A moment hierarchy for spins 5/2 on a 12-site fragment of the kagome lattice

All 12 sites have spin s = 5/2. H = Σ J Sᵢ·Sⱼ over 16 bonds:
J = 1 on 1–2, 1–3, 2–3, 3–4, 3–5, 4–5, 4–6, 5–7, 6–8, 7–9, 8–9, 8–10, 9–10, 10–11, 10–12, 11–12
It has 2.2×10⁹ states and 16 site symmetries. Enclose its ground-state energy E₀.

Bounds are rounded outwards (lower ones down, upper ones up). Gaps and percentages come from the printed bounds.

Luttinger–Tisza. As a matrix, J + diag(μ) ⪰ 0 for μ = 1 on {1,2,11,12} and 2 on {3…10}. Then H + ½Σ μSᵢ² is a sum of squares, and E₀ ≥ −½Σ μ s(s+1) = −½(4×1×8.75 + 8×2×8.75) ≥ −87.500. With s² instead, unentangled states have ⟨H⟩ ≥ −62.500.

Or split H into solvable pieces and their symmetry images, and add up the minima. S(A) sums the spins on the sites A:
  0.5 S(1,2,3)² ≥ 0.5×(1/2)×(3/2) = 0.375; likewise S(10,11,12)²
  0.5 S(3,4,5)² ≥ 0.5×(1/2)×(3/2) = 0.375; likewise S(8,9,10)²
  S₆·S(4,8) ≥ −(5/2)×(5 + 1) = −15; likewise S₇·S(5,9)
Subtract the squares' s(s+1) terms, 6×8.75 = 52.5. So E₀ ≥ 2×0.375 + 2×0.375 − 2×15 − 52.5 = −81. Luttinger–Tisza's optimum would make S₆·S(4,8) ≈ −17.5, below its minimum.

Matrix-product states of spin 1 keeping 10, 30, 100 and 300 multiplets (6 s) certify E₀ ≤ −74.616, −74.957, −74.974 and −74.974. From below, minimize ⟨H⟩ over moments that obey ⟨O†O⟩ ≥ 0 for O in a growing span of operators, and two commutator conditions that any ground state meets. Quadratics are Sᵢ·Sⱼ, Sᵢ×Sⱼ and the symmetric traceless tensors SᵢᵃSⱼᵇ (also with i = j). Gaps are relative to the best trial energy, −74.974:
  the identity and the 12 spins, which is Luttinger–Tisza with the best μ (17 moments, <0.1 s): E₀ ≥ −87.500, gap 17%
  + quadratics on the 16 bonds (134 moments, <0.1 s): E₀ ≥ −76.736, gap 2.4%
  + quadratics on 34 pairs within distance 2 (269 moments, 0.2 s): E₀ ≥ −76.256, gap 1.7%
  + quadratics on all 66 pairs (366 moments, 0.3 s): E₀ ≥ −76.018, gap 1.4%
  + ⟨[H, Sᵢ·Sⱼ×Sₖ]⟩ = 0 (366 moments, 0.2 s): E₀ ≥ −75.950, gap 1.3%
  + ⟨[O†, [H, O]]⟩ ≥ 0 (366 moments, 1 s): E₀ ≥ −75.860, gap 1.2%
  + Sᵢ(Sⱼ·Sₖ) and Sᵢ·Sⱼ×Sₖ on connected sites (1017 moments, 2 s): E₀ ≥ −75.266, gap 0.39%
So −6.2722 ≤ E₀/12 ≤ −6.2478. Entanglement gains at least −62.5 + 74.974 = 12.474, and the enclosure's width, 0.292, is 2.3% of that.

The quadratics gain 11.482 in reaching −76.018. That bound falls to −77.239 (11% of the gain lost) without Sᵢ·Sⱼ, falls to −85.446 (82% of the gain lost) without Sᵢ×Sⱼ and falls to −76.047 (under 1% of the gain lost) without the tensors.

Uncertified mean ⟨Sᵢ·Sⱼ⟩ in the last relaxation (trial state in brackets), for 48 of the 66 pairs:
  distance 1: −5.54 (−5.75) on 2 pairs like 1–2, −3.36 (−3.24) on 4 pairs like 1–3, −3.27 (−3.17) on 4 pairs like 3–4, −4.32 (−4.43) on 2 pairs like 4–5, −7.26 (−7.24) on 4 pairs like 4–6
  distance 2: 1.16 (1.07) on 8 pairs like 1–4, 2.62 (2.62) on 4 pairs like 3–6
  distance 3: −1.10 (−1.07) on 8 pairs like 1–6
  distance 4: 0.86 (0.81) on 8 pairs like 1–8
  distance 5: −1.71 (−1.67) on 4 pairs like 1–10
The pieces' gap of 8.0% arises as the trial state's unrounded correlations give 0.5 S(1,2,3)² ≈ 0.90 against 0.375, 0.5 S(3,4,5)² ≈ 2.3 against 0.375 and S₆·S(4,8) ≈ −14.49 against −15.

With ⟨H⟩ at most the trial energy, quadratics and commutators certify that in any ground state ⟨Sᵢ·Sⱼ⟩, averaged over the 4 pairs like 3–4, is in [−4.48, −2.09], out of [−8.75, 6.25]. Likewise S(S+1) ≤ 18.4, so the total spin is at most 3.